Ground-state phase diagram of the Ising model on the sodalite net

The infinite sodalite net has sites (2,1,0), (1,2,0), (2,0,1), (0,2,1), (1,0,2), (0,1,2), repeated with periods (2,2,2), (2,−2,2) and (−2,2,2), with metric R² = x² + y² + z². Each site has a spin σ = ±1, and H = Σ J σᵢσⱼ, counting each pair once, with couplings labelled by symmetry class.

class | R² | example | pairs per site
1 | 2 | (2,1,0) to (1,2,0) | 2
2 | 4 | (2,−1,0) to (2,1,0) | 1
4 | 8 | (2,1,0) to (0,1,2) | 2

Bound the ground-state energy per site, E₀, for all real J₁, J₂ and J₄.

With spatial averages C = ⟨σᵢσⱼ⟩, the energy per site is E = 2J₁C₁ + J₂C₂ + 2J₄C₄. An inequality that holds in every state of a small cluster can be averaged over all the cluster's symmetry images. That makes it a linear constraint on these moments in any configuration, periodic or not. Below, a, b, c, … are the values on a cluster's sites, in order, and brackets give the classes of their pairs.

On the right triangle a (2,−1,0), b (2,1,0), c (2,0,1) [ac, bc in class 1; ab in 2], ⟨(a+b−c)²⟩ = 3 − 4C₁ + 2C₂ ≥ 1, as the sum is odd, so L₁ = 1 − 2C₁ + C₂ ≥ 0.
On the sites of L₁, (a+b+c)² ≥ 1 gives L₂ = 1 + 2C₁ + C₂ ≥ 0.
On the 4-site cluster a (2,0,1), b (2,1,0), c (1,2,0), d (0,2,1) [ab, bc, cd in 1; da in 4], one of a = b, b = c, c = d, d ≠ a must fail. Their failure rates obey 3(1 − C₁)/2 + (1 + C₄)/2 ≥ 1, or L₃ = 2 − 3C₁ + C₄ ≥ 0.
On a (2,0,1), b (0,2,1), c (1,2,0), d (2,1,0) [bc, cd, da in 1; ab in 4], one of a = b, b ≠ c, c ≠ d, d ≠ a must fail. Their failure rates obey (1 − C₄)/2 + 3(1 + C₁)/2 ≥ 1, or L₄ = 2 + 3C₁ − C₄ ≥ 0.
On a (2,0,−1), b (0,2,−1), c (2,−1,0), d (2,1,0), e (−1,2,0), f (1,2,0), g (2,0,1), k (0,2,1), l (0,−1,2), m (−1,0,2), o (1,0,2), p (0,1,2), add these lines, whose means follow the arrows:
  −3(ac + be + lm) − 5(ad + bf + cg + df + ek + go + kp + lo + mp) − 6(dg + fk + op) → −72C₁
  3(ag + bk + cd + ef + lp + mo) → 18C₂
  4(ab + cl + dp + em + fo + gk) → 24C₄
  af + bd + co + ep + gl + km − (dk + do + fg + fp + gp + ko) → 0, in a further class 3, with R² = 6
Over 2¹² states the least sum is −42, so L₅ = 7 − 12C₁ + 3C₂ + 4C₄ ≥ 0.
On the sites of L₅, add:
  6(dg + fk + op) + 5(ad + bf + cg + df + ek + go + kp + lo + mp) + 3(ac + be + lm) → 72C₁
  3(ag + bk + cd + ef + lp + mo) → 18C₂
  −4(ab + cl + dp + em + fo + gk) → −24C₄
  af + bd + co + ep + gl + km − (dk + do + fg + fp + gp + ko) → 0, in class 3
Over 2¹² states the least sum is −42, so L₆ = 7 + 12C₁ + 3C₂ − 4C₄ ≥ 0.

These, with the obvious 1 − C₂ ≥ 0, 1 + C₄ ≥ 0 and 1 − C₄ ≥ 0, enclose a polytope with 10 vertices. As E is linear, its least value at a vertex bounds E₀ from below.

vertex | k with Lₖ = 0 | C₁ | C₂ | C₄ | E
I | 1, 3 | 1 | 1 | 1 | 2J₁ + J₂ + 2J₄
II | 1, 2, 5 | 0 | −1 | −1 | −J₂ − 2J₄
III | 4 | −1/3 | 1 | 1 | (3J₂ + 6J₄ − 2J₁)/3
IV | 1, 3, 5 | 2/3 | 1/3 | 0 | (4J₁ + J₂)/3
V | 3 | 1/3 | 1 | −1 | (2J₁ + 3J₂ − 6J₄)/3
VI | 3, 5 | 1/3 | 1/3 | −1 | (2J₁ + J₂ − 6J₄)/3
VII | 1, 2, 6 | 0 | −1 | 1 | 2J₄ − J₂
VIII | 4, 6 | −1/3 | 1/3 | 1 | (J₂ + 6J₄ − 2J₁)/3
IX | 2, 4, 6 | −2/3 | 1/3 | 0 | (J₂ − 4J₁)/3
X | 2, 4 | −1 | 1 | −1 | J₂ − 2J₁ − 2J₄

Periodic structures realize these:
I: σ = +1 everywhere.
II: σ = −1 only at (0,2,1), (1,0,2), (0,1,2), with periods (2,2,2), (2,−2,2), (−2,2,2) (6-site cell).
III: σ = −1 only where z ≡ 1 mod 2 (6-site cell).
IV: σ = −1 only where x − z ≡ 1, 2, 3 mod 8 (12-site cell).
V: σ = −1 only at (2,0,1), (1,0,2), (3,0,2), (0,1,2), (0,3,2), (2,0,3), with periods (4,0,0), (0,4,0), (0,0,4) (12-site cell).
VI: σ = −1 only at (1,2,0), (0,2,1), (3,0,2), (0,1,2), (0,3,2), (0,2,3), with periods (4,0,0), (0,4,0), (0,0,4) (12-site cell).
VII: σ = −1 only where x − y − z ≡ 1 mod 4 (12-site cell).
VIII: σ = −1 only at (2,1,0), (1,2,0), (2,3,0), (1,0,2), (0,1,2), (0,3,2), with periods (4,0,0), (0,4,0), (0,0,4) (12-site cell).
IX: σ = −1 only where x − z ≡ 1, 3, 6 mod 8 (12-site cell).
X: σ = −1 only at (1,2,0), (3,2,0), (2,0,1), (0,1,2), (0,3,2), (2,0,3), with periods (4,0,0), (0,4,0), (0,0,4) (12-site cell).

As all 10 are realized, the bound is always exact. A realized vertex is a ground state wherever no adjacent vertex (in brackets) is lower, for example:
IV: J₁ + J₂ + 3J₄ ≥ 0 (I), 2J₁ + 2J₂ + 3J₄ ≤ 0 (II), J₁ + 3J₄ ≤ 0 (VI).
V: J₁ + 3J₄ ≥ 0 (I), J₂ ≤ 0 (VI), J₁ ≤ 0 (X).
VI: J₁ + 2J₂ ≤ 0 (II), J₁ + 3J₄ ≥ 0 (IV), J₂ ≥ 0 (V).
VII: J₁ + J₂ ≥ 0 (I), J₄ ≤ 0 (II), 2J₂ ≥ J₁ (VIII), 2J₂ ≥ 2J₁ + 3J₄ (IX).
VIII: J₂ ≥ 0 (III), J₁ ≥ 2J₂ (VII), J₁ + 3J₄ ≤ 0 (IX).
IX: 2J₁ + 3J₄ ≥ 2J₂ (VII), J₁ + 3J₄ ≥ 0 (VIII), J₂ ≥ J₁ + 3J₄ (X).
X: J₁ ≥ J₂ (II), J₁ + 3J₄ ≥ 0 (III), J₁ ≥ 0 (V), J₁ + 3J₄ ≥ J₂ (IX).

The last table starts from the box in which each moment has its own range, and admits the Lₖ by cluster size. It counts the region's vertices and those that a structure realizes. The searches whose results were kept took 0.9 s.

inequalities | vertices | realized | relative volume
none | 8 | 2 | 2.40
up to 3 sites | 6 | 4 | 1.20
up to 4 sites | 8 | 6 | 1.02
up to 12 sites | 10 | 10 | 1.00